A two-dimensional donor in a disc with a magnetic field and a Robin wall: local-energy bounds

In effective atomic units, H = ½(−i∇ + A)² − 1/r acts in the 2D continuum region r < 1, with ∂ψ/∂r = −0.25ψ at r = 1. The vector potential A_φ = r describes a uniform field B = 2. States go as e^(imφ). Bound E, the lowest level with m = 0, from both sides. Levels are counted within that sector.

Bounds are rounded outwards (lower ones down, upper ones up). Gaps come from the printed numbers.

Here ½(m/r + A_φ)² = ½r².

Put r = x and write the radial function as f(x). On 0 < x < 1,
  Hf = [−x f″ − f′ − (2 − x³)f]/(2x).
The boundary condition is f′(1) = −(1/4)f(1). If f > 0 inside, E lies between the extremes of the local energy e = Hf/f (Barta). For e to stay finite, f needs f′(0) = −2f(0) (the cusp).

For f = a₀ + a₁x + a₂x² that means 2a₀ + a₁ = 0 and a₀ + 5a₁ + 9a₂ = 0, so f = 1 − 2x + x². It has a multiple zero at an end, and gives no two-sided bound.

Degree 4 allows:
  f = 17 − 34x + 35x² − 19x³ + 5x⁴,
  f′ = −34 + 70x − 57x² + 20x³,
  f″ = 70 − 114x + 60x²,
  2x·Hf = −72x + 101x² − 25x³ − 44x⁴ + 35x⁵ − 19x⁶ + 5x⁷,
  e = (−72 + 101x − 25x² − 44x³ + 35x⁴ − 19x⁵ + 5x⁶)/(34 − 68x + 70x² − 38x³ + 10x⁴).
Expand both polynomials in x^j(1 − x)^(6 − j):
j | numerator | denominator | ratio
0 | −72 | 34 | −2.118
1 | −331 | 136 | −2.434
2 | −600 | 240 | −2.500
3 | −574 | 242 | −2.372
4 | −317 | 146 | −2.171
5 | −108 | 50 | −2.160
6 | −19 | 8 | −2.375
The denominators are positive, so f has no other zero and e is a weighted mean of the ratios. Rows 2 and 0, rounded outwards, prove −2.500 ≤ E ≤ −2.117. Subdivision sharpens that to −2.383 ≤ E ≤ −2.117, with e least near x = 0.39.

Degree 6 does better:
  f = 51 − 102x + 110x² − 76x³ + 41x⁴ − 15x⁵ + 3x⁶,
  f′ = −102 + 220x − 228x² + 164x³ − 75x⁴ + 18x⁵,
  f″ = 220 − 456x + 492x² − 300x³ + 90x⁴,
  2x·Hf = −236x + 464x² − 453x³ + 191x⁴ + 32x⁵ − 82x⁶ + 41x⁷ − 15x⁸ + 3x⁹,
  e = (−236 + 464x − 453x² + 191x³ + 32x⁴ − 82x⁵ + 41x⁶ − 15x⁷ + 3x⁸)/(102 − 204x + 220x² − 152x³ + 82x⁴ − 30x⁵ + 6x⁶).
Expand both polynomials in x^j(1 − x)^(8 − j):
j | numerator | denominator | ratio
0 | −236 | 102 | −2.3137
1 | −1424 | 612 | −2.3268
2 | −3813 | 1648 | −2.3137
3 | −5999 | 2596 | −2.3109
4 | −6088 | 2622 | −2.3219
5 | −4080 | 1750 | −2.3314
6 | −1762 | 760 | −2.3184
7 | −454 | 198 | −2.2929
8 | −55 | 24 | −2.2917
Rows 5 and 8, rounded outwards, prove −2.3315 ≤ E ≤ −2.2916. Subdivision sharpens that to −2.3193 ≤ E ≤ −2.2916, with e least near x = 0.57.

The next level in the sector is Δ ≈ 5.94 higher. Polynomials fitted to flatten e about a numerical solution's energy, checked exactly, give:
degree | lower | upper | gap/Δ | seconds
4 | −2.40 | −2.18 | 0.037 | 0.007
6 | −2.3168 | −2.3126 | 7.1e-4 | 0.01
8 | −2.314788 | −2.314741 | 7.9e-6 | 0.01
10 | −2.31476445 | −2.31476407 | 6.4e-8 | 0.02

At E ≈ −2.315 the eigenfunction's series begins 1 − 2x + 2.16x² − 1.51x³ + 0.875x⁴ − 0.429x⁵, and f/51 begins 1 − 2x + 2.16x² − 1.49x³ + 0.804x⁴ − 0.294x⁵. The printed f of degree 6 has ⟨r⟩ ≈ 0.4787, against 0.4782 for the eigenfunction (both uncertified). Its bounds are 0.0047 Δ apart, while its mean energy is only 1.0e-6 Δ above E (from unrounded values).

The sector's lowest level of H + g/r is concave in g, with slope ⟨1/r⟩. Local-energy bounds put it above −1.949 at g = 0.1, above −2.712 at g = −0.1 and below −2.314 at g = 0. The two chords give 3.65 ≤ ⟨1/r⟩ ≤ 3.98.